An electron around a charged core in a ring with a magnetic field: local-energy bounds

In effective atomic units, H = ½(−i∇ + A)² − 1/r acts in the 2D continuum region 3 < r < 12, with ψ = 0 on both walls. The vector potential A_φ = 0.025r describes a uniform field B = 0.05. States go as e^(imφ). Bound E, the second level with m = −2, from both sides. Levels are counted within that sector.

Bounds, including intermediate ones, are rounded outwards (lower ones down, upper ones up). Gaps and shortfalls come from the printed numbers.

Here ½(m/r + A_φ)² = 2/r² − 0.05 + 0.0003125r². Since −1/r − 0.05 + 0.0003125r² ≥ −0.381, and the second level without it is at least 0.2903, E ≥ −0.09070. The terms −0.05 + 0.0003125r² are at least −0.0473. Removing the walls at r = 3 and 12 lowers every level, to the Coulomb level n = 2 + 3/2 = 7/2, so E ≥ −1²/(2·3.5²) − 0.0473 ≥ −0.08812. A share 0.52 of the kinetic energy holds −1/r above its level n = 5/2, −0.08/0.52. The other 0.48 sees the empty cavity, whose second level exceeds 0.2903, so E ≥ 0.48·0.2903 − 0.08/0.52 − 0.0473 ≥ −0.06181.

Put r = 3 + 9x and write the radial function as f(x). On 0 < x < 1,
  Hf = [−(1600 + 9600x + 14400x²)f″ − (4800 + 14400x)f′ − (41031 + 328212x + 77274x² − 78732x³ − 59049x⁴)f]/(259200 + 1555200x + 2332800x²).
The boundary conditions are f(0) = 0 and f(1) = 0. Any such f with one simple node and a bounded local energy e = Hf/f is the second eigenfunction of H − e, with eigenvalue 0, so E lies between the extremes of e. The node is put at x = 1/2. For e to stay finite, f needs f″(0) = −3f′(0), f″(1) = −(3/4)f′(1) and f″(1/2) = −(6/5)f′(1/2).

The simplest choice is f = 206x − 309x² − 1088x³ + 2499x⁴ − 1632x⁵ + 324x⁶ = x(1 − x)(1 − 2x)(206 + 309x − 573x² + 162x³). Then e = (2641738 + 5665383x + 7547337x² + 29926260x³ + 9199980x⁴ − 13128561x⁵ − 7026831x⁶ + 3188646x⁷)/(17798400 + 133488000x + 270864000x² − 42768000x³ − 361584000x⁴ + 125971200x⁵), which is least near x = 0.30 and greatest at x = 1, so 0.074 ≤ E ≤ 0.265.

Degree 7 allows:
  f = x(1 − x)(1 − 2x)(16 + 24x − 39x² + x³ + 6x⁴) = 16x − 24x² − 79x³ + 166x⁴ − 75x⁵ − 16x⁶ + 12x⁷,
  f′ = 16 − 48x − 237x² + 664x³ − 375x⁴ − 96x⁵ + 84x⁶,
  f″ = −48 − 474x + 1992x² − 1500x³ − 480x⁴ + 504x⁵,
  (259200 + 1555200x + 2332800x²)·Hf = 562704x − 383448x² + 210153x³ + 953490x⁴ − 14983605x⁵ + 7860708x⁶ + 10492011x⁷ + 1195074x⁸ − 6615675x⁹ + 708588x¹¹,
  e = (187568 + 434888x + 999579x² + 2446791x³ + 346680x⁴ − 1233306x⁵ − 895941x⁶ + 177147x⁷ + 118098x⁸)/(1382400 + 10368000x + 21513600x² − 1468800x³ − 29289600x⁴ + 3888000x⁵ + 4665600x⁶).
Expand both polynomials in x^j(1 − x)^(8 − j):
j | numerator | denominator | ratio
0 | 187568 | 1382400 | 0.136
1 | 1935432 | 21427200 | 0.090
2 | 9295699 | 132796800 | 0.070
3 | 28080721 | 422755200 | 0.066
4 | 55925160 | 745718400 | 0.075
5 | 70337792 | 742608000 | 0.095
6 | 51330368 | 405043200 | 0.127
7 | 18848256 | 109209600 | 0.173
8 | 2581504 | 11059200 | 0.233
The denominators are positive, so f has no other zero and e is a weighted mean of the ratios. Rows 3 and 8, rounded outwards, prove 0.066 ≤ E ≤ 0.234.

The next level in the sector is Δ ≈ 0.305 higher. Polynomials that share a numerical solution's node, near x = 0.4696, are fitted to flatten e about its energy. Checked exactly, they give:
degree | lower | upper | gap/Δ | seconds
8 | 0.106 | 0.117 | 0.036 | 0.01
10 | 0.1107 | 0.1121 | 0.0046 | 0.02
12 | 0.11125 | 0.11150 | 8.2e-4 | 0.03
14 | 0.111350 | 0.111389 | 1.3e-4 | 0.04
17 | 0.1113680 | 0.1113704 | 7.9e-6 | 0.06
20 | 0.11136914 | 0.11136928 | 4.6e-7 | 0.08

At E ≈ 0.11137 the eigenfunction's series begins x − 1.5x² − 4.28x³ − 0.101x⁴ + 40.1x⁵, and f/16 begins x − 1.5x² − 4.94x³ + 10.4x⁴ − 4.69x⁵. The printed f of degree 7 has ⟨r⟩ ≈ 7.500, against 7.615 for the eigenfunction (both uncertified). Its bounds are 0.55 Δ apart, while its mean energy is only 0.0019 Δ below E (from unrounded values). With the node held at 1/2, the fit of degree 20 gives only 0.067 ≤ E ≤ 0.151, a gap of 0.28 Δ. The comparison bounds fall short of the best upper bound by 0.66 Δ (potential's minimum), 0.65 Δ (free atom) and 0.57 Δ (shared kinetic energy).

Local-energy bounds on the lowest level at five values of m:
m | lower | upper
1 | −0.03601 | −0.03600
0 | −0.07391 | −0.07390
−1 | −0.08601 | −0.08600
−2 | −0.07450 | −0.07449
−3 | −0.04496 | −0.04495
So E lies above the lowest levels of m = 1, 0, −1, −2 and −3.